Josephson array at offset charge 1/5 on the zigzag chain: moment bootstrap

On the infinite zigzag chain (short bonds join i to i + 1, and long bonds i to i + 2), each site has a phase θ and an integer charge n = −i∂/∂θ. A site has 2 short bonds and 2 long bonds. With ν = n − 1/5 and θ_ij = θ_i − θ_j,
H = ½ Σ ν_i² − ½ Σ_short cos θ_ij − 0.05 Σ_long cos θ_ij.
Bound the ground-state energy per site, e.

Bounds and proved ranges are rounded outwards (lower ends down, upper ends up). Gaps come from the rounded bounds.

A first lower bound is an uncertainty relation. Let C + iS = ½ Σ_short exp i(θ − θ_j) + 0.05 Σ_long exp i(θ − θ_j) around a site, so that C² + S² ≤ 1.21. For A = ν − i(1/2)S, A†A ≥ 0 reads ν² ≥ ½C − ¼S². A site's energy is at least ½ν² − ½C ≥ (1/8)C² − ¼C − 0.15125, so e ≥ −0.27625. Using instead ν² ≥ 0.04 and C ≤ 1.1 gives −0.53.

Trial states give the upper bounds −0.0965 from a mean-field product with ⟨n⟩ = 0.18 and |⟨exp iθ⟩| = 0.71; −0.1185 from a product of clusters of 4 sites; −0.1236, −0.1315, −0.1323 and −0.1323 from matrix-product states of bond dimension 2, 4, 8 and 12.

The bootstrap works with the moments of a large periodic lattice's ground state, which stays a ground state when averaged over the space group, complex conjugation and the global phase. Let 1 be a neighbour of site 0 across a short bond and 2 be a neighbour across a long bond, with a prime for another such neighbour, and average over the choices. Products are Weyl-ordered. Then
e = ½⟨ν²⟩ − ½⟨cos(θ₀ − θ₁)⟩ − 0.05⟨cos(θ₀ − θ₂)⟩.
Minimizing this under constraints that the ground state obeys gives a lower bound. For any operators O, the matrix ⟨O†O′⟩ is positive (positivity), and ⟨[H, O]⟩ = 0 (stationarity). As no O can lower the energy, the matrix G(O, O′) = ½⟨O†[H, O′] + O′†[H, O]⟩ is positive too (stability). For example,
⟨[H, ν₀ exp i(θ₀ − θ₁)]⟩ = −1/4 − ¼⟨cos(θ₁ − θ₁′)⟩ − 0.05⟨cos(θ₁ − θ₂)⟩ − ⟨ν₀ν₁ cos(θ₀ − θ₁)⟩ + ⟨ν₀² cos(θ₀ − θ₁)⟩ + ¼⟨cos(2θ₀ − 2θ₁)⟩ + ¼⟨cos(2θ₀ − θ₁ − θ₁′)⟩ + 0.05⟨cos(2θ₀ − θ₁ − θ₂)⟩ = 0
⟨[H, ν₀ exp i(θ₀ − θ₂)]⟩ = −0.025 − ½⟨cos(θ₁ − θ₂)⟩ − 0.025⟨cos(θ₂ − θ₂′)⟩ − ⟨ν₀ν₂ cos(θ₀ − θ₂)⟩ + ⟨ν₀² cos(θ₀ − θ₂)⟩ + 0.025⟨cos(2θ₀ − 2θ₂)⟩ + ½⟨cos(2θ₀ − θ₁ − θ₂)⟩ + 0.025⟨cos(2θ₀ − θ₂ − θ₂′)⟩ = 0
G(exp(iθ), exp(iθ)) = 1/2 + ⟨ν⟩
G(exp(−iθ), exp(−iθ)) = 1/2 − ⟨ν⟩
G(exp i(θ₀ − θ₁), exp i(θ₀ − θ₁)) = 1

The first rung is positivity for the operators 1, ν₀, and ν_j and exp ±iθ_0j for the 4 neighbours j of site 0. Later rungs add stationarity and stability, which grow with the moments in use, and these groups of operators (not counting any that the first rung has):
phases (29 operators): exp iθ within seven steps
far (42 operators): ν and exp iθ_ij on bonds with an end within two steps
two-step (20 operators): exp iθ_ik for two-step paths ijk that contain site 0
doubles (44 operators): exp 2iθ_ij on bonds at site 0, and exp ±i(θ_ji + θ_jk) for paths ijk that contain site 0
kicks (52 operators): exp iθ_i times 1, ν_i, ν_j or exp iθ_ij, and adjoints, on the same bonds
currents (16 operators): ν_i exp ±iθ_ij there
integers: ⟨O†N(N − 1)O′⟩ is positive for phase factors O, as N = n₀ or n₀ + n_j is a whole number
Each dual certificate is checked in interval arithmetic. Its residual is controlled by a priori bounds from ⟨ν²⟩ ≤ 1.2, which holds because e is at most the energy of n = 0.

Each row keeps the earlier constraints. Where there was a choice, the first column shows the gap that each candidate would leave, and the best was taken. Gaps to −0.1323 are relative to the best trial state's gain over the state n = 0, which is 0.02 + 0.1323 = 0.1523.
gap if added | added | moments | largest matrix | e ≥ | gap | seconds (other candidates excluded)
– | first rung | 23 | 14 | −0.2132 | 53% | 0.02
phases 53%, far 48%, two-step 46%, doubles 27%, kicks 26%, currents 26%, integers 53%, stationarity 53%, stability 53% | kicks | 85 | 26 | −0.1717 | 26% | 0.05
phases 26%, far 23%, two-step 24%, doubles 26%, currents 26%, integers 24%, stationarity 25%, stability 26% | far | 158 | 56 | −0.1672 | 23% | 0.1
phases 23%, two-step 22%, doubles 22%, currents 22%, integers 21%, stationarity 22%, stability 23% | integers | 321 | 56 | −0.1646 | 21% | 0.2
phases 21%, two-step 21%, doubles 20%, currents 17%, stationarity 20%, stability 21% | currents | 387 | 72 | −0.1581 | 17% | 0.3
phases 17%, two-step 16%, doubles 12%, stationarity 14%, stability 17% | doubles | 742 | 116 | −0.1512 | 12% | 0.9
phases 12%, two-step 12%, stationarity 12%, stability 12% | stationarity | 742 | 116 | −0.1499 | 12% | 0.9
phases 12%, two-step 11%, stability 12% | two-step | 974 | 130 | −0.1495 | 11% | 2
phases 11%, stability 11% | phases | 1079 | 130 | −0.1495 | 11% | 2
– | stability | 1442 | 130 | −0.1495 | 11% | 3
The last rung has 98 stationarity equations. Its gap is 18% without currents, 14% without doubles, 14% without far, 13% without integers, 12% without stationarity, 12% without two-step and still 11% without any one of kicks, phases or stability.

Some optimal moments of the first and last rungs follow. They are uncertified, and quantities at an optimum use their unrounded values. Extremizing a moment on the last rung, with the energy held below the best trial state's, proves a range for it. A dash marks a first-rung moment that isn't in e.
moment | first rung | last rung | proved range
⟨ν⟩ | – | −0.04 | −0.17 to 0.15
⟨ν²⟩ | 0.22 | 0.31 | 0.24 to 0.40
⟨cos(θ₀ − θ₁)⟩ | 0.59 | 0.56 | 0.47 to 0.61
⟨cos(θ₀ − θ₂)⟩ | 0.54 | 0.47 | 0.31 to 0.55
⟨ν₀ν₁⟩ | – | −0.10 | −0.17 to −0.05
⟨cos(2θ₀ − 2θ₁)⟩ | – | 0.104 | 0.060 to 0.141
The mean charge ⟨n⟩ = ⟨ν⟩ + 1/5 is strictly between 0 and 1, which excludes a Mott insulator of integer filling. In all, −0.1495 ≤ e ≤ −0.1323. Fitted to the last rung's moments, the operator A ≈ ν₀ + 0.043 − 0.41i Σ_short sin θ_0j − 0.17i Σ_long sin θ_0j + 0.054i Σ_short sin 2θ_0j + 0.03i Σ_long sin 2θ_0j has ⟨A†A⟩ = 0.0089 before rounding, against 0.31 for its first term alone, so its square is a nearly tight constraint.

With kicks, far, integers, currents and doubles added, at other Josephson couplings:
factor | e ≥ | trial state's e | ⟨ν⟩
1/4 | 0.01141 | 0.01183 | −0.2012 to −0.1924
1/2 | −0.0220 | −0.0136 | −0.22 to −0.007
2 | −0.494 | −0.474 | −0.20 to 0.20
4 | −1.309 | −1.296 | −0.16 to 0.16